A spin glass with local fields on the square-octagon lattice, repeating every 16 sites

The infinite square-octagon lattice consists of the integer points (x, y) with exactly one coordinate divisible by 3, with metric R² = x² + y². Spins σ = ±1 have H = −Σ J σσ′ − Σ η σ, with bonds on the pairs at R² = 1 and those at 2. The couplings have periods (6,0) and (0,6). A cell's sites are a (1,0), b (2,0), c (4,0), d (5,0), e (0,1), f (3,1), g (0,2), h (3,2), i (1,3), j (2,3), k (4,3), l (5,3), m (0,4), n (3,4), o (0,5), p (3,5). Two letters name a bond, which may cross into the next cell. Unless listed, J = 1 and η = 0.

Sample 1: J = −1 on np; η = −1 on b, h; η = −2 on c, j; η = 2 on g, k, l.
Sample 2: J = −1 on hk, ij; η = −1 on i; η = 1 on e; η = −2 on c, h, o; η = 2 on g.
Sample 3: J = −1 on bp, gi, hk, mo; η = −1 on h, o; η = −2 on p.
Sample 4: J = −1 on ae, bf, cd, cp, do, eg, hk, lm; η = 1 on c, h; η = 2 on a, e, g, n, p.

Bound each sample's ground-state energy per cell, E₀, over all configurations of the infinite lattice.

Per cell, E = −S + 2W, where S is the sum of the strengths |J| and |η|, and W is that sum over the broken (positive) terms. A loop with a negative product of J, or a path [a…b] with a negative product of J and its two end fields, must break one of these terms. If such loops and paths are weighted so that those through each term add to at most its strength, their total weight is at most W. Those tried here repeat no letter, paths have at most 6 terms, and loops must close in the infinite lattice.

Sample 1 has S = 36. Its shortest candidate has 3 terms ([hk]), and the best weights give W ≥ 1. Breaking hk in every cell would pay for it, but gives [gij] no break. Allowing up to 4, 5, 6 terms (5, 18, 36 candidates) gives 3, 4, 5.
The certificate puts weight 1 on [hk], [gij], [jnk], [cdeg], [baoml]. So E₀ ≥ −36 + 2·5 = −26.
Setting σ = +1 only on g, k, l, n breaks eg, gi, hk, jn, lm, so W = 5 and E₀ = −26. The shortest loops and paths proved 20% of W. A ground state can break terms with spare strength only at zero density, and here these are ae, bf, bp, cf, cp, do, fh, gl, hj, im, kl, np, c, l.

Sample 2 has S = 34. Its shortest candidate has 3 terms ([gi]), and the best weights give W ≥ 1. Breaking gi in every cell would pay for it, but gives hjnk no break. Allowing up to 4, 5, 6 terms (7, 13, 30 candidates) gives 3, 4, 5.
The certificate puts weight 1 on [cde], [hji], [geao], [gimo], [cpnkh]. So E₀ ≥ −34 + 2·5 = −24.
Setting σ = −1 on the whole cell breaks hk, ij, e, g (a single letter is a field), so W = 5 and E₀ = −24. The shortest loops and paths proved 20% of W. Strength is spare on ab, bf, bp, cf, do, fh, gl, jn, kl, lm.

Sample 3 has S = 28. Its shortest candidates have 4 terms (bfcp, giml, hjnk), and the best weights give W ≥ 3. Breaking bf, gi, hj in every cell would pay for these, but gives [hknp] no break. Allowing up to 5, 6, 8 terms (6, 7, 10 candidates) gives 3, 3, 4.
The certificate puts weight 1/2 on bfcp, giml, [hknp], [oabp], [hjimo], abfhjige, cdomlknp, cdeglkhf. So E₀ ≥ −28 + 2·4 = −20.
Setting σ = +1 only on i, j, k, l, m, n breaks bp, gl, hj, np, so W = 4 and E₀ = −20. The shortest loops and paths proved 75% of W. Strength is spare on ae, ao, de, do, jn, p.

Sample 4 has S = 36. Its shortest candidates have 3 terms ([ae], [cp], [eg]), and the best weights give W ≥ 3. Breaking ae, cp, eg in every cell would pay for these, but gives giml no break. Allowing up to 4, 5 terms (8, 18 candidates) gives 5, 6.
The certificate puts weight 1 on [ae], [cp], [eg], giml, hjnk, [hfbp]. So E₀ ≥ −36 + 2·6 = −24.
Setting σ = −1 only on d, e breaks bf, cp, hk, lm, e, so W = 6 and E₀ = −24. The shortest loops and paths proved 50% of W. Strength is spare on ab, ao, cd, cf, de, do, ij, kl, mo, np, a, g, n.

All this took 0.09 s.